A ring of 24 squares around 1/10 of a flux quantum

· · A B C · ·
· D E F G · ·
· H ○ ○ I · ·
· J ○ ○ K · ·
L M N ○ O P Q
R S T U V W ·
X · · · · · ·

A flux f = 1/10 threads the hole ○, and the lettered unit squares are field-free, with Neumann walls. Bound the lowest eigenvalue λ₁ of the continuum magnetic Laplacian.

Bounds, including those on the difference between two levels, are rounded outwards (lower ones down, upper ones up). Gaps and that difference come from the printed bounds.

For an upper bound, let ψ have constant modulus, and let its phase change only across the strips from the hole to the outside: H, I, J, K and U of length 1; AE, BF and NT of length 2; LMN and OPQ of length 3. They cross at right angles in N, and add like resistors, to Σ1/length = 43/6, so λ₁ ≤ (π/5)²/(24×43/6) ≤ 0.00230.

From below, split ψ into its means on the squares and a remainder, which costs at least π². That gives 1/λ₁ ≤ 1/a + 1/π², where a is the lowest level of the squares' graph Laplacian, with the phase π/5 on TU. Less 0.00136, that matrix has these Gaussian pivots:

square | neighbours | diagonal | pivot
A | B E | 1.99864 | 1.999
B | A C F | 2.99864 | 2.498
C | B G | 1.99864 | 1.598
D | E H | 1.99864 | 1.999
E | A D F | 2.99864 | 1.873
F | B E G | 2.99864 | 1.663
G | C F I | 2.99864 | 1.295
H | D J | 1.99864 | 1.227
I | G K | 1.99864 | 1.182
J | H M | 1.99864 | 1.153
K | I O | 1.99864 | 1.130
L | M R | 1.99864 | 1.999
M | J L N S | 3.99864 | 2.614
N | M T | 1.99864 | 1.616
O | K P V | 2.99864 | 2.107
P | O Q W | 2.99864 | 2.524
Q | P | 0.99864 | 0.602
R | L S X | 2.99864 | 2.379
S | M R T | 2.99864 | 1.880
T | N S U | 2.99864 | 1.475
U | T V | 1.99864 | 1.321
V | O U W | 2.99864 | 1.573
W | P V | 1.99864 | 0.226
X | R | 0.99864 | 0.00016

All 24 are positive, so a > 0.00136 and λ₁ ≥ 0.00135. On Crouzeix–Raviart triangles of diameter h:

h | edges | Liu's bound | linear Ritz | gap/Ritz | time
1 | 163 | 0.00147 | 0.00179 | 18% | 20 ms
1/2 | 614 | 0.00155 | 0.00169 | 8.3% | 40 ms
1/4 | 2380 | 0.001592 | 0.001642 | 3.0% | 60 ms
1/8 | 9368 | 0.001606 | 0.001627 | 1.3% | 0.3 s

Given Liu's bound on a higher level, Lehmann–Goerisch with quartic elements encloses two.

f | graph bound | given | λ₁ | λ₂ | strips' bound
1/10 | 0.00135 | λ₃ ≥ 0.162 | 0.001616 to 0.001617 | 0.1117 to 0.1118 | π²/4300 ≤ 0.00230
1/5 | 0.00542 | λ₃ ≥ 0.177 | 0.006431 to 0.006432 | 0.09313 to 0.09315 | π²/1075 ≤ 0.00919
3/10 | 0.0120 | λ₃ ≥ 0.19 | 0.01433 to 0.01434 | 0.07395 to 0.07397 | 9π²/4300 ≤ 0.0207
2/5 | 0.0210 | λ₃ ≥ 0.199 | 0.02503 to 0.02504 | 0.05612 to 0.05613 | 4π²/1075 ≤ 0.0368
9/20 | 0.0261 | λ₃ ≥ 0.201 | 0.03105 to 0.03106 | 0.04828 to 0.04829 | 81π²/17200 ≤ 0.0465
1/2 | 0.0296 | λ₃ ≥ 0.202 | 0.03513 to 0.03514 | 0.04359 to 0.04360 | π²/172 ≤ 0.0574

At f = 1/2 they avoid crossing by 0.00845 to 0.00847, and the lower quartic state has these probabilities, in percent and uncertified:

   ·    ·  0.3  0.1 <0.1    ·    ·
   ·  1.4  0.6  0.1 <0.1    ·    ·
   ·  2.9    ○    ○  0.6    ·    ·
   ·  5.2    ○    ○  2.2    ·    ·
 7.8  7.2  7.3    ○  4.3  4.9  5.3
 8.4  7.9  7.4  6.5  5.5  5.3    ·
 8.8    ·    ·    ·    ·    ·    ·